Single positivity conditions for spinless fermions on a graph of five sites and seven bonds

The c are fermion operators, and n = c†c. There are N particles. Enclose the lowest eigenvalue E₀ of
  (a) H = 4n₁n₂ + 4n₁n₃ + 4n₁n₄ + 4n₂n₃ + 4n₂n₄ + 4n₃n₄ + 4n₄n₅ + (c†₁c₂ + c†₁c₃ + c†₁c₄ + c†₂c₃ + c†₂c₄ + c†₃c₄ − c†₄c₅ + h.c.); N = 3
  (b) H = 4n₁n₂ + 4n₁n₃ + 4n₁n₄ + 4n₂n₃ + 4n₂n₄ + 4n₃n₄ + 4n₄n₅ − (c†₁c₂ + c†₁c₃ + c†₁c₄ + c†₂c₃ + c†₂c₄ + c†₃c₄ + c†₄c₅ + h.c.); N = 3

Bounds are rounded outwards (lower ones down, upper ones up). Percentages come from the rounded numbers as printed.

(a) H is unchanged by complex conjugation and the site permutations (1 2 3) and (1 2). Average the ground state over the group that these generate, and write ≃ between operators that then have equal means. Then H ≃ 6c†₁c₂ + 6c†₁c₄ − 2c†₄c₅ + 12n₁n₂ + 12n₁n₄ + 4n₄n₅. The aim is to write this as a constant plus positive multiples of operators P with ⟨P⟩ ≥ 0. Below, |A|² is A†A. The standard conditions D, Q and G are A†A for A made of cc, c†c† and c†c, while T1 and T2 are A†A + AA† for ccc and c†cc.

With inequalities on single sites and bonds, the operators are
  P₁ = Σn − 3 ≃ −3 + 3n₁ + n₄ + n₅ (mean 0)
  P₂ = n₁n₂ (D)
  P₃ = (1 − n₁)(1 − n₂) = 1 − n₁ − n₂ + n₁n₂ ≃ 1 − 2n₁ + n₁n₂ (Q)
  P₄ = |n₁(1 − n₂) + c†₁c₂|² = n₁ + n₂ − 2n₁n₂ + (c†₁c₂ + h.c.) ≃ 2n₁ + 2c†₁c₂ − 2n₁n₂
  P₅ = n₁n₄ (D)
  P₆ = (1 − n₁)(1 − n₄) = 1 − n₁ − n₄ + n₁n₄ (Q)
  P₇ = |n₁(1 − n₄) + c†₁c₄|² = n₁ + n₄ − 2n₁n₄ + (c†₁c₄ + h.c.) ≃ n₁ + n₄ + 2c†₁c₄ − 2n₁n₄
  P₈ = (1 − n₄)(1 − n₅) = 1 − n₄ − n₅ + n₄n₅ (Q)
  P₉ = |5n₄(1 − n₅) − c†₄c₅|² = 25n₄ + n₅ − 26n₄n₅ − (5c†₄c₅ + h.c.) ≃ 25n₄ + n₅ − 10c†₄c₅ − 26n₄n₅
Then 10H ≃ 90P₁ + 39P₂ + 141P₃ + 30P₄ + 102P₅ + 78P₆ + 30P₇ + 92P₈ + 2P₉ − 41, so E₀ ≥ −41/10 = −4.1.

Allowing triangles and tetrahedra too, the new operators are
  P₁₀ = n₄n₅ (D)
  P₁₁ = |c₁ + c₂ + c₃ + c₄|² = n₁ + n₂ + n₃ + n₄ + (c†₁c₂ + c†₁c₃ + c†₁c₄ + c†₂c₃ + c†₂c₄ + c†₃c₄ + h.c.) ≃ 3n₁ + n₄ + 6c†₁c₂ + 6c†₁c₄
  P₁₂ = (n₁ + n₂ + n₃ + n₄ − 1)(n₁ + n₂ + n₃ + n₄ − 2) = 2 − 2n₁ − 2n₂ − 2n₃ − 2n₄ + 2n₁n₂ + 2n₁n₃ + 2n₁n₄ + 2n₂n₃ + 2n₂n₄ + 2n₃n₄ ≃ 2 − 6n₁ − 2n₄ + 6n₁n₂ + 6n₁n₄ (consecutive integers)
  P₁₃ = (n₁ + n₂ + n₃ + n₄ − 2)(n₁ + n₂ + n₃ + n₄ − 3) = 6 − 4n₁ − 4n₂ − 4n₃ − 4n₄ + 2n₁n₂ + 2n₁n₃ + 2n₁n₄ + 2n₂n₃ + 2n₂n₄ + 2n₃n₄ ≃ 6 − 12n₁ − 4n₄ + 6n₁n₂ + 6n₁n₄ (consecutive integers)
Then 10H ≃ 48P₁ + 50P₈ + 2P₉ + 42P₁₀ + 10P₁₁ + 11P₁₂ + 9P₁₃ + 18, so E₀ ≥ 9/5 = 1.8.

For an upper bound, take the state (unnormalized; a ket lists its sites' occupations, and its own creation operators stand in the order of those sites):
  |11010⟩ + 7|11001⟩ − |10110⟩ − 7|10101⟩ + |01110⟩ + 7|01101⟩ on sites 1, 2, 3, 4 and 5, with ⟨c†₁c₂⟩ = ⟨c†₁c₃⟩ = ⟨c†₂c₃⟩ = −1/3, ⟨c†₁c₄⟩ = ⟨c†₂c₄⟩ = ⟨c†₃c₄⟩ = ⟨n₄n₅⟩ = 0, ⟨c†₄c₅⟩ = 7/50, ⟨n₁n₂⟩ = ⟨n₁n₃⟩ = ⟨n₂n₃⟩ = 1/3, ⟨n₁n₄⟩ = ⟨n₂n₄⟩ = ⟨n₃n₄⟩ = 1/75
This gives 6·(−1/3) − 2·(7/50) = −57/25 from the hopping and 12·(1/3) + 12·(1/75) = 104/25 from the interaction. So ⟨H⟩ = 1.88.

Hence 1.8 ≤ E₀ ≤ 1.88, a gap of 3.5% of the energy that the trial state gains by hopping (2.28). Numerically (uncertified) E₀ ≈ 1.8723, so the lower bound has 90% of the slack.

(b) Average as before. Then H ≃ −6c†₁c₂ − 6c†₁c₄ − 2c†₄c₅ + 12n₁n₂ + 12n₁n₄ + 4n₄n₅.

With inequalities on single sites and bonds, the operators are
  P₁ = Σn − 3 ≃ −3 + 3n₁ + n₄ + n₅ (mean 0)
  P₂ = n₁n₂ (D)
  P₃ = (1 − n₁)(1 − n₂) = 1 − n₁ − n₂ + n₁n₂ ≃ 1 − 2n₁ + n₁n₂ (Q)
  P₄ = |n₁(1 − n₂) − c†₁c₂|² = n₁ + n₂ − 2n₁n₂ − (c†₁c₂ + h.c.) ≃ 2n₁ − 2c†₁c₂ − 2n₁n₂
  P₅ = n₁n₄ (D)
  P₆ = (1 − n₁)(1 − n₄) = 1 − n₁ − n₄ + n₁n₄ (Q)
  P₇ = |n₁(1 − n₄) − c†₁c₄|² = n₁ + n₄ − 2n₁n₄ − (c†₁c₄ + h.c.) ≃ n₁ + n₄ − 2c†₁c₄ − 2n₁n₄
  P₈ = (1 − n₄)(1 − n₅) = 1 − n₄ − n₅ + n₄n₅ (Q)
  P₉ = |5n₄(1 − n₅) − c†₄c₅|² = 25n₄ + n₅ − 26n₄n₅ − (5c†₄c₅ + h.c.) ≃ 25n₄ + n₅ − 10c†₄c₅ − 26n₄n₅
Then 10H ≃ 90P₁ + 39P₂ + 141P₃ + 30P₄ + 102P₅ + 78P₆ + 30P₇ + 92P₈ + 2P₉ − 41, so E₀ ≥ −41/10 = −4.1.

Allowing triangles and tetrahedra too, the new operators are
  P₁₀ = |n₁(1 − n₄) − 5c†₁c₄|² = n₁ + 25n₄ − 26n₁n₄ − (5c†₁c₄ + h.c.) ≃ n₁ + 25n₄ − 10c†₁c₄ − 26n₁n₄
  P₁₁ = n₄n₅ (D)
  P₁₂ = |c†₁ + c†₂ + c†₃|² = 3 − n₁ − n₂ − n₃ − (c†₁c₂ + c†₁c₃ + c†₂c₃ + h.c.) ≃ 3 − 3n₁ − 6c†₁c₂
  P₁₃ = |c†₁ + c†₂ + c†₃ + c†₄|² = 4 − n₁ − n₂ − n₃ − n₄ − (c†₁c₂ + c†₁c₃ + c†₁c₄ + c†₂c₃ + c†₂c₄ + c†₃c₄ + h.c.) ≃ 4 − 3n₁ − n₄ − 6c†₁c₂ − 6c†₁c₄
  P₁₄ = (n₁ + n₂ + n₃ + n₄ − 2)(n₁ + n₂ + n₃ + n₄ − 3) = 6 − 4n₁ − 4n₂ − 4n₃ − 4n₄ + 2n₁n₂ + 2n₁n₃ + 2n₁n₄ + 2n₂n₃ + 2n₂n₄ + 2n₃n₄ ≃ 6 − 12n₁ − 4n₄ + 6n₁n₂ + 6n₁n₄ (consecutive integers)
  P₁₅ = n₁n₂n₄ + (1 − n₁)(1 − n₂)(1 − n₄) = 1 − n₁ − n₂ − n₄ + n₁n₂ + n₁n₄ + n₂n₄ ≃ 1 − 2n₁ − n₄ + n₁n₂ + 2n₁n₄ (T1)
Then 90H ≃ 803P₁ + 821P₈ + 18P₉ + 21P₁₀ + 7P₁₁ + 35P₁₂ + 55P₁₃ + 89P₁₄ + 546P₁₅ + 183, so E₀ ≥ 61/30 ≥ 2.0333.

For an upper bound, fill the orthogonal orbitals (0, 0, −1, 0, 1), (−1, −1, 1, 0, 1) and (2, 2, 2, 1, 2). Then γᵢⱼ = ⟨c†ᵢcⱼ⟩ is the sum of vᵢvⱼ/|v|² over the orbitals v, so γ₁₁ = γ₂₂ = γ₁₂ = 33/68, γ₃₃ = γ₅₅ = 67/68, γ₄₄ = 1/17, γ₁₃ = γ₂₃ = −1/68, γ₁₄ = γ₂₄ = γ₃₄ = γ₄₅ = 2/17. By Wick's theorem, ⟨nᵢnⱼ⟩ = γᵢᵢγⱼⱼ − γᵢⱼ², so ⟨n₁n₂⟩ = 0, ⟨n₁n₃⟩ = ⟨n₂n₃⟩ = 65/136, ⟨n₁n₄⟩ = ⟨n₂n₄⟩ = 1/68, ⟨n₃n₄⟩ = ⟨n₄n₅⟩ = 3/68. This gives −2·(33/68) − 4·(−1/68) − 8·(2/17) = −63/34 from the hopping and 8·(65/136) + 8·(1/68) + 8·(3/68) = 73/17 from the interaction. So ⟨H⟩ = 83/34 ≤ 2.4412.

Hence 2.0333 ≤ E₀ ≤ 2.4412, a gap of 22% of the energy that the trial state gains by hopping (1.853). Numerically E₀ ≈ 2.4269, so the lower bound has 96% of the slack.